Temple's bound with a proved gap for a 12-site piece of the triangular lattice in the Hubbard model

The sites, with one orbital each, lie on a triangular grid:

   1   2   3
 4   5       6   7
       8   9      10
            11  12

The 15 nearest-neighbour bonds are 1–2–3, 4–5, 6–7, 8–9, 11–12, 1–4, 1–5, 2–5, 3–6, 5–8, 6–9, 7–10, 9–11 and 10–12. The Hamiltonian is H = −t Σ hᵢⱼ + U Σ nᵢ↑nᵢ↓, where hᵢⱼ = Σσ (c†ᵢσ cⱼσ + h.c.) hops along a bond. Here t = 1 and U = 3, so energies are in units of t.

With three electrons and total spin 1/2, this finite lattice model has 572 multiplets, with energies E₀ ≤ E₁ ≤ …. We bound E₀ from both sides, using only products of the Hamiltonian with vectors.

Bounds are rounded outwards: lower ones (including Temple's ρ) down, and upper ones (the mean energies) up. Differences and percentages come from the printed numbers.

Temple's inequality says that a state with mean energy m and variance σ² gives E₀ ≥ m − σ²/(ρ − m), provided that m < ρ ≤ E₁. It follows from ⟨(H − E₀)(H − ρ)⟩ ≥ 0. A Ritz value for E₁ is an upper bound, so it can't serve as ρ. But the repulsion is positive, so no level Eⱼ falls as U grows, and at U = 0 all are known. The one-electron levels are −2.8183, −2.1306, −1.3338, −1.2669, −0.6773, −0.1429, 0.5395, 1, 1.2034, 1.5017, 1.7868 and 2.3383. Listing their occupations from the lowest up, the free doublets begin:

level | occupations | energy
E₀ | 21 | −7.7672
E₁ | 12 | −7.0795
E₂ | 201 | −6.9704
E₃ | 2001 | −6.9035
E₄ | 20001 | −6.3139
E₅–E₆ | 111 | −6.2827

So ρ = −7.080 is valid at U = 3. The trial states are Lanczos vectors grown from the free ground doublet, which has Σ⟨nᵢ↑nᵢ↓⟩ = 0.0583 + 0.0365 + 0.0032 + 0.0202 + 0.0905 + 0.0060 + 0.0007 + 0.0050 + 0.0067 + 2×0.0002 + 0.0008 = 0.2283, and so m ≈ −7.7672 + 3×0.2283. The tridiagonal matrix begins with −7.08, 1.66, −2.03, −2.02, −1.32 on its diagonal and 1.26, 2.02, 2.46, 3.21 beside it. Lehmann's bound is Temple's for the vector of the same Krylov space that makes it highest. Widths are shares of the 0.208 that m gains in all.

Lanczos steps | m ≥ E₀ | σ² | ρ − m | Temple | width | Lehmann | width
0 | −7.0825277 | 1.585 | 0.0025277 | −634.2 | 301499% | −634.2 | 301499%
1 | −7.260 | 0.0797 | 0.180 | −7.71 | 216% | −7.69 | 207%
2 | −7.276 | 0.0208 | 0.196 | −7.39 | 55% | −7.360 | 40%
3 | −7.282 | 0.0133 | 0.202 | −7.348 | 32% | −7.318 | 17%
4 | −7.285 | 0.00987 | 0.205 | −7.334 | 24% | −7.305 | 9.6%
6 | −7.2892 | 0.00229 | 0.2092 | −7.301 | 5.7% | −7.2943 | 2.5%
8 | −7.2898 | 0.000525 | 0.2098 | −7.2924 | 1.3% | −7.2911 | 0.63%
10 | −7.29001 | 0.000146 | 0.21001 | −7.29071 | 0.34% | −7.29032 | 0.15%
12 | −7.290056 | 0.000029 | 0.210056 | −7.29020 | 0.069% | −7.290125 | 0.033%
15 | −7.290067 | 0.0000035 | 0.210067 | −7.290084 | 0.0082% | −7.290076 | 0.0043%

Taking E₀ ≈ −7.290067, after two steps the upper bound is off by 0.014 and Temple's by 0.10. The inequality allows the admixed states to sit at ρ, 0.210 above E₀, while their typical excitation energy σ²/(m − E₀) is 0.0208/0.014 ≈ 1.5. The numerical E₁ ≈ −6.779 in place of ρ would narrow Temple's last bracket by a factor of 2.43. Temple's last bound is −7.290084, and Lehmann's best gives −7.290076 ≤ E₀ ≤ −7.290067. This doublet is nondegenerate, with the next at least 0.210067 higher.